The spin of seven strongly repelling electrons on an eight-dot piece of the triangular lattice

The dots, with one orbital each, lie on a triangular grid:

 1   2
   3   4   5   6
         7   8

The 12 nearest-neighbour bonds are 1–2–3–4–5–6, 7–8, 1–3, 2–4, 4–7, 5–7, 5–8 and 6–8. The Hamiltonian is H = −t Σ hᵢⱼ + U Σ nᵢ↑nᵢ↓, where hᵢⱼ = Σσ (c†ᵢσ cⱼσ + h.c.) hops along a bond. Here t = 1, so energies are in units of t.

This finite Hubbard model holds seven electrons, and E(S) is its lowest energy with total spin S. Which spin does the ground state have at large U, and from which U on can that be proved?

Each U that suffices for the proof is rounded up, as are bounds marked ≤. Ratios come from the printed numbers.

The one-electron levels are −3.1762, −2.2659, −0.4815, 0.3720, 1 (twice), 1.5516 and 2. The fully polarized state fills the lowest seven, for an energy of −2.0000 at any U. There is one hole, and the product of the matrix elements −t is negative around the loop through dots 1, 2 and 3, so Nagaoka's sign condition fails. Let T be the hopping, P project on states with no doubly occupied dot, and Q = 1 − P. At U = ∞ only PTP is left.

S | multiplets in P | in Q | lowest of T | lowest of PTP
1/2 | 112 | 2240 | −11.4752 | −2.8574
3/2 | 112 | 1232 | −9.9937 | −2.7873
5/2 | 48 | 168 | −6.7278 | −2.5966
7/2 | 8 | 0 | −2.0000 | −2.0000

The doublet wins at U = ∞, and since that state feels no repulsion, its energy E* ≈ −2.8574 is an upper bound at every U. For another spin, let γ be the height of PTP above E*, and κ the depth of T below E*, so that Q(H − E*)Q ≥ U − κ. With B = QTP, the Schur complement shows that this spin lies above E* once U > κ + ‖B(PTP − E*)⁻¹B†‖, and more crudely once U > κ + ‖B‖²/γ. For S = 3/2 the crude value is about 7.1363 + 21.64/0.0701. Keeping all of QHQ gives the exact U at which the spin passes E*. Each value is rounded up and verified (1.9 s in all), and covers every larger U. S = 7/2 has no states in Q, and stays above E*.

S | κ | γ | ‖B‖² | U that suffices: crude | with the resolvent | with all of QHQ
3/2 | 7.1363 | 0.0701 | 21.64 | 316 | 303 | 295
5/2 | 3.8704 | 0.2608 | 13.64 | 56.2 | 53.8 | 48.6

So the ground state is a doublet for every U ≥ 295. The crude test asks for 1.07 times that, and the resolvent for 1.03 times. The doublet's own energy is lower at finite U, and an upper bound found at one U holds for all smaller U. Using it in place of E* extends the proof a step at a time.

from U | E(1/2) ≤ | first other spin to reach it | proved down to U
295 | −2.9390 | 3/2 | 136
136 | −3.0341 | 3/2 | 83.4
83.4 | −3.1445 | 3/2 | 57.4
57.4 | −3.2727 | 3/2 | 42.1
42.1 | −3.4205 | 3/2 | 32.1
32.1 | −3.5906 | 3/2 | 25.1
25.1 | −3.7863 | 3/2 | 20
20 | −4.0093 | 3/2 | 16.1

Together these prove S = 1/2 for all U ≥ 16.1, where we stop. Uncertified values of E(S) − E*, for the spins that depend on U, are:

U | S = 1/2 | S = 3/2 | S = 5/2
10 | −2.144 | −1.802 | −0.860
20 | −1.152 | −0.925 | −0.347
50 | −0.476 | −0.339 | 0.007
100 | −0.240 | −0.136 | 0.133
200 | −0.120 | −0.033 | 0.196
500 | −0.048 | 0.029 | 0.235
1000 | −0.024 | 0.049 | 0.248

Other electron numbers N < 8 go the same way.

N | E* | other S | κ | γ | ‖B‖² | U with the resolvent | with all of QHQ
2 | −5.5634 (S = 0) | 1 | −0.1213 | 0.1213 | 0.00 | 0 | 0
3 | −6.7654 (S = 1/2) | 3/2 | −0.8418 | 0.8418 | 0.00 | 0 | 0
4 | −7.1946 (S = 0) | 1 | 1.9052 | 0.6969 | 14.74 | 19.8 | 14.4
4 | the same | 2 | −1.6430 | 1.6430 | 0.00 | 0 | 0
5 | −6.3888 (S = 1/2) | 3/2 | 2.3390 | 0.7761 | 14.78 | 18.3 | 13.2
5 | the same | 5/2 | −1.8372 | 1.8372 | 0.00 | 0 | 0
6 | −4.9658 (S = 0) | 1 | 6.0279 | 0.0713 | 24.09 | 333 | 325
6 | the same | 2 | 2.7620 | 0.6093 | 14.28 | 24 | 18.7
6 | the same | 3 | −1.4142 | 1.4142 | 0.00 | 0 | 0